Weighted clusters for the spin-1 bilinear-biquadratic model on the J₁–J₂ square lattice, J = (1, 0.4), b = 0.5

Spins 1 sit on the infinite J₁–J₂ square lattice. Its 2D cell has one site (A), and A(1,0) is A shifted by (1,0) cells. Each cell's four bonds form two symmetry classes:
class 1, J₁ = 1: A–A(1,0), A–A(0,1) (first neighbours, making a connected net)
class 2, J₂ = 0.4: A–A(1,1), A–A(1,−1) (second neighbours, making separate nets)
H = Σ J [Sᵢ·Sⱼ + b (Sᵢ·Sⱼ)²] counts each bond once, with b = 0.5 and ħ = 1. Bound the ground-state energy per site, e.

Bounds are rounded outwards (lower ones down, upper ones up). Unless stated otherwise, gaps and percentages come from the printed numbers.

Let c₁, c₂ be the means of ⟨S·S⟩ over each class and q₁, q₂ those of ⟨(S·S)²⟩ over each class. Then e = 2c₁ + 0.8 c₂ + q₁ + 0.4 q₂. One bond has S·S = −2, −1, 1 at total spin 0, 1, 2, with levels 0, −0.5, 1.5 in class 1; 0, −0.2, 0.6 in class 2. Term by term, e ≥ −2 × 0.5 − 2 × 0.2 = −1.4000.

Any state bounds e from above. These repeat a unit along the given cell vectors, perhaps with commuting or disjoint gates on top, so that interval arithmetic can evaluate them on the infinite lattice.
optimized unit | repeated by | e ≤
four unentangled spins | (2,0) (0,2) | 1.0579
one 9-site cluster | (3,0) (1,3) | 0.7861
one 9-site cluster joined by three 3-site gates | (3,0) (1,3) | 0.7130

For Anderson's cluster bound, spread one cell's total couplings, 2 for c₁, 0.8 for c₂, 1 for q₁ and 0.4 for q₂, over the matching terms in a cluster, to make an operator W. Averaged over its symmetry copies, ⟨W⟩ = e in the ground state, so e ≥ λ for its lowest eigenvalue λ. The weights can be tuned, and other terms added with weights that cancel over equivalent places, since neither changes that average. These are six of 38 clusters tried with tuned weights, each the best trade-off of bound and simplicity in its size range, except V, picked as a weaker contrast:
I, a tetrahedron: A, A(1,0), A(0,−1), A(1,−1)
II, a tetrahedron with one of its twelve neighbours: A, A(1,0), A(0,−1), A(1,−1), A(−1,−2)
III, A with six of its eight neighbours: A, A(−1,0), A(1,0), A(0,1), A(0,−1), A(−1,1), A(−1,−1)
IV, a tetrahedron with four of its twelve neighbours: A, A(1,0), A(0,−1), A(1,−1), A(−1,−1), A(0,−2), A(−1,0), A(1,−2)
V, a tetrahedron with four of its twelve neighbours: A, A(1,0), A(0,−1), A(1,−1), A(−1,1), A(2,1), A(−1,−2), A(2,−2)
VI, a tetrahedron with six of its twelve neighbours: A, A(1,0), A(0,−1), A(1,−1), A(−1,−1), A(0,−2), A(−1,0), A(1,−2), A(0,1), A(2,−1)

The table has certified lower bounds on e, with the number of free weights in brackets. The gap is from a row's best bound to the best trial state's energy, relative to 1.1537, that state's depth below the infinite-temperature energy 28/15.
cluster | sites | bonds by class | equal weights | tuned weights | added pair terms | added four-site terms | gap | seconds
I | 4 | 4+2 | 0.1721 | none free | none free | none free | 47% | <0.1
II | 5 | 4+3 | −0.0106 | 0.1721 (6) | none free | none free | 47% | 0.4
III | 7 | 8+6 | 0.0857 | 0.3883 (12) | 0.3906 (18) | 0.4089 (45) | 26% | 1
IV | 8 | 10+7 | 0.1866 | 0.4390 (16) | 0.4412 (22) | 0.4572 (84) | 22% | 8
V | 8 | 4+6 | −0.1776 | 0.1721 (2) | none free | none free | 47% | 0.9
VI | 10 | 12+11 | 0.1751 | 0.4596 (22) | 0.4612 (36) | not run | 22% | 45
On VI, tuned weights close 53% of the gap from 0.1751 and added pair terms 0.30%. The 7 sites of III beat the 8 of V by 0.2368.

Number the sites of III from 1 to 7. Each row's terms share its weight evenly.
for | terms | equal weight | mean in a ground state of that W | tuned weight
c₁ | 1–2 | 0.25 | 0.220 | 0.501
c₁ | 1–3 | 0.25 | −0.910 | 0.229
c₁ | 1–4, 1–5 | 0.5 | −0.639 | 0.619
c₁ | 2–6, 2–7 | 0.5 | −0.774 | 0.367
c₁ | 4–6, 5–7 | 0.5 | −0.888 | 0.284
c₂ | 1–6, 1–7 | 4/15 | −0.117 | 0.469
c₂ | 2–4, 2–5 | 4/15 | −0.572 | 0.306
c₂ | 3–4, 3–5 | 4/15 | −0.422 | 0.025
q₁ | 1–2 | 0.125 | 1.330 | 0.202
q₁ | 1–3 | 0.125 | 1.108 | 0.219
q₁ | 1–4, 1–5 | 0.25 | 1.200 | 0.337
q₁ | 2–6, 2–7 | 0.25 | 1.250 | 0.157
q₁ | 4–6, 5–7 | 0.25 | 1.131 | 0.085
q₂ | 1–6, 1–7 | 2/15 | 1.307 | 0.267
q₂ | 2–4, 2–5 | 2/15 | 1.189 | 0.122
q₂ | 3–4, 3–5 | 2/15 | 1.290 | 0.011
Equal weights let c₁ be −0.910 on 1–3 but 0.220 on the equivalent 1–2. Tuning gives these two terms the weights 0.23 and 0.50, and both means become −0.626 in a mixture of the tuned W's lowest states. For total Sᶻ = 0, 1, 2, 3, 4, W's lowest levels are 0.3882, 0.3882, 0.3885, 0.3885, 0.4694, and no other sector goes below the least of them. With these rounded weights, interval Cholesky factorization proves W ≥ 0.3882, so e ≥ 0.3882. The table's 0.3883 comes from a separate certificate, with the weights tuned to seven decimals.

That optimum still tells apart operators that the lattice makes equivalent. Added terms equalize the sets (a), (b) and (c) in turn, each the best of up to four tried, using five of the six further free weights.
set | added terms | mean just before its turn | weight
(a) | (S·S)² on 2–3 | 1.242 | −0.013
(a) | (S·S)² on 4–5 | 1.250 | −0.0027
(a) | (S·S)² on 6–7 | 1.382 | 0.0157
(b) | S·S on 3–6, 3–7 | 0.257 | 0.011
(b) | S·S on 4–7, 5–6 | −0.025 | −0.011
(c) | S·S on 2–3 | 0.251 | 0.0065
(c) | S·S on 4–5 | 0.194 | −0.0061
(c) | S·S on 6–7 | 0.223 | −0.0004
The 16 earlier weights are now 0.4976, 0.2335, 0.6114, 0.3714, 0.2861, 0.4673, 0.3056, 0.0271, 0.2033, 0.2058, 0.3238, 0.1838, 0.0833, 0.2761, 0.1147, 0.0092. With this rounding, W ≥ 0.3903, so e ≥ 0.3903, a gain of 0.0021. With unrounded weights, the three steps bring 37%, 53% and 10% of the gain. The table's 0.3906 comes from a separate certificate, with all 18 free weights tuned to seven decimals.

The best lower bound is the table's entry for VI with added pair terms, whose certificate isn't printed. So 0.4612 ≤ e ≤ 0.7130, which is 0.3449 to 0.5967 below the unentangled state's 1.0579. Diagonalizing 12 sites with periods (3,0) (0,4) gives an uncertified 0.5590.
uncertified mean | optimum of cluster VI | best trial state | difference × coefficient in e
c₁ | −0.6025 | −0.7569 | −0.3088
c₂ | −0.1635 | 0.2650 | 0.3428
q₁ | 1.2871 | 1.5442 | 0.2571
q₂ | 1.2750 | 1.1763 | −0.0395
The last column adds up to 0.2516, which differs from cluster VI's gap of 0.2518 owing to rounding.

Retuning cluster IV, without added terms, at other values of b gives these bounds, beside its uncertified means:
b | e ≥ | c₁ | c₂ | q₁ | q₂
−0.1 | −2.2600 | −1.19 | 0.81 | 2.28 | 1.05
0.1 | −1.2221 | −1.11 | 0.64 | 2.05 | 1.04
0.3 | −0.3175 | −0.83 | 0.16 | 1.55 | 1.20
0.7 | 1.1394 | −0.57 | −0.16 | 1.21 | 1.27
0.9 | 1.8189 | −0.54 | −0.17 | 1.17 | 1.28
1.3 | 3.1479 | −0.50 | −0.16 | 1.14 | 1.27
Used as a trial state at another b, the original ground state has energy e + (2q₁ + 0.8 q₂)(b − 0.5), which can't be below that row's bound. Since e ≤ 0.7130, b = 1.3 gives 2q₁ + 0.8 q₂ ≥ (3.1479 − 0.7130)/0.8 ≥ 3.043 and b = 0.1 gives 2q₁ + 0.8 q₂ ≤ (−1.2221 − 0.7130)/(−0.4) ≤ 4.838.